Lowest level of a polyomino of 17 squares with repulsive walls

· A B C D E
F G H I J K
L M N O · ·
P · Q · · ·

In the union of these 17 unit squares, a particle has the energy ∫|∇ψ|² + ∮αψ², so that ∂ψ/∂n + αψ = 0 on the boundary. Here α = 3 on every wall. Bound the lowest eigenvalue λ, in the continuum. Then bound the probabilities of some well-occupied squares.

Bounds, including those on probabilities, are rounded outwards (lower ones down, upper ones up). Gaps and the probabilities' ranges come from the printed bounds.

A constant ψ gives λ ≤ (3×22)/17 = 66/17. Along a straight run of squares, the energy per unit probability is at least the lowest level of an interval with the same length and end coefficients.

direction | runs | length | α at the ends | level ≥
along x | ABCDE | 5 | 3, 3 | 0.308
along x | FGHIJK | 6 | 3, 3 | 0.222
along x | LMNO | 4 | 3, 3 | 0.455
along x | P, Q | 1 | 3, 3 | 3.906
along y | AGM, CIO, FLP | 3 | 3, 3 | 0.741
along y | BHNQ | 4 | 3, 3 | 0.455
along y | DJ, EK | 2 | 3, 3 | 1.421

No square's two runs are cheaper than H's, so slicing gives λ ≥ 0.677.

From above, try a piecewise bilinear ψ with these corner values:

 ·  1  6  6  5  3  1
 1  7 19 20 14  7  2
 3 12 19 19  8  2  1
 2  4  6  6  1  ·  ·
 0  0  0  0  ·  ·  ·

Summed over A to Q, ∫|∇ψ|² = (1024 + 1096 + 892 + 400 + 120 + 420 + 604 + 4 + 532 + 436 + 124 + 352 + 808 + 1014 + 1020 + 64 + 216)/6 = 1521 and ∫ψ² = (2950 + 6400 + 4996 + 2086 + 438 + 1398 + 7606 + 13342 + 8632 + 2380 + 382 + 1156 + 4180 + 6132 + 3102 + 112 + 432)/36 = 5477/3. The integral of ψ² is 839/3 where α = 3. So λ ≤ 7080/5477 ≤ 1.293.

Hersch's method gives each shared edge its own number p, and adds p∫ψ² over that edge to the energy on one side and −p∫ψ² on the other, which changes nothing in total. Each square then separates into intervals with these Robin coefficients at their ends (α at walls), and λ is at least the lowest square's level. The table gives each interval's two coefficients and its ground state, with rounded constants and coordinates measured within the square, and adds up the exact levels, each rounded down.

square | x ends: ground state | y ends: ground state | level ≥
A | (3, −0.32): sin(0.939x + 0.30) | (−0.63, 3): sin(0.516(1−y) + 0.17) | 0.881 + 0.266 = 1.147
B | (0.32, 0.13): cos(0.653x − 0.46) | (−0.4, 3): sin(0.856(1−y) + 0.28) | 0.425 + 0.732 = 1.157
C | (−0.13, 0.44): cos(0.478x + 0.27) | (−0.3, 3): sin(0.958(1−y) + 0.31) | 0.228 + 0.918 = 1.146
D | (−0.44, 0.86): sin(0.191(1−x) + 0.22) | (−0.19, 3): sin(1.05(1−y) + 0.34) | 0.036 + 1.112 = 1.148
E | (−0.86, 3): sinh(0.509(1−x) + 0.17) | (−0.01, 3): sin(1.19(1−y) + 0.38) | −0.259 + 1.406 = 1.147
F | (3, −0.98): sinh(0.747x + 0.25) | (0.19, 3): sin(1.31(1−y) + 0.41) | −0.558 + 1.703 = 1.145
G | (0.98, −0.26): sin(0.611x + 0.56) | (0.23, 0.63): cos(0.878y − 0.26) | 0.373 + 0.771 = 1.144
H | (0.26, 0.21): cos(0.672x − 0.37) | (0.34, 0.4): cos(0.834y − 0.39) | 0.451 + 0.695 = 1.146
I | (−0.21, 0.77): cos(0.578x + 0.35) | (0.59, 0.3): cos(0.901y − 0.58) | 0.334 + 0.811 = 1.145
J | (−0.77, 0.87): sinh(0.743(1−x) + 1.3) | (3, 0.19): sin(1.31y + 0.41) | −0.553 + 1.703 = 1.150
K | (−0.87, 3): sinh(0.532(1−x) + 0.18) | (3, 0.01): sin(1.20y + 0.38) | −0.283 + 1.437 = 1.154
L | (3, −0.57): sin(0.627x + 0.21) | (1.69, −0.19): sin(0.878y + 0.48) | 0.393 + 0.771 = 1.164
M | (0.57, −0.29): sin(0.324x + 0.52) | (3, −0.23): sin(1.02y + 0.33) | 0.104 + 1.042 = 1.146
N | (0.29, 0.36): cos(0.784x − 0.35) | (1.69, −0.34): sin(0.727y + 0.41) | 0.615 + 0.528 = 1.143
O | (−0.36, 3): sin(0.899(1−x) + 0.29) | (3, −0.59): sin(0.593y + 0.20) | 0.807 + 0.351 = 1.158
P | (3, 3): sin(1.98x + 0.58) | (3, −1.69): sinh(1.65y + 0.62) | 3.906 − 2.738 = 1.168
Q | (3, 3): sin(1.98x + 0.58) | (3, −1.69): sinh(1.65y + 0.62) | 3.906 − 2.738 = 1.168

Hence λ ≥ 1.143, set by N. Subdividing tightens this. Each row below uses the optimal p on its grid for the lower bound, and Rayleigh–Ritz with piecewise biquadratic functions for the upper one. Graded parts grow as 1:3:5:… from both ends.

parts per side | numbers p | functions | lower | upper | gap/upper | time
1 | 23 | 91 | 1.148 | 1.171 | 2.0% | 10 ms
2 equal | 114 | 317 | 1.1595 | 1.1682 | 0.74% | 20 ms
4 graded | 500 | 1177 | 1.1650 | 1.1676 | 0.22% | 50 ms
8 graded | 2088 | 4529 | 1.16677 | 1.16744 | 0.057% | 0.2 s
16 graded | 8528 | 17761 | 1.16725 | 1.16743 | 0.015% | 1.0 s

Add a potential ±v where the ground state has probability P. As a trial state it gives λ(±v) ≤ λ ± vP, so with λ ≤ 1.16743, Hersch's lower bounds on λ(+v) and λ(−v) confine P.

place | v | λ(+v) ≥ | λ(−v) ≥ | proved range of P | best trial state
H | 0.1 | 1.18674 | 1.14708 | 19.3% to 20.4% | 19.8%
I | 0.1 | 1.18013 | 1.15365 | 12.7% to 13.8% | 13.2%
G | 0.1 | 1.17870 | 1.15508 | 11.2% to 12.4% | 11.8%
N | 0.1 | 1.17727 | 1.15663 | 9.8% to 10.8% | 10.3%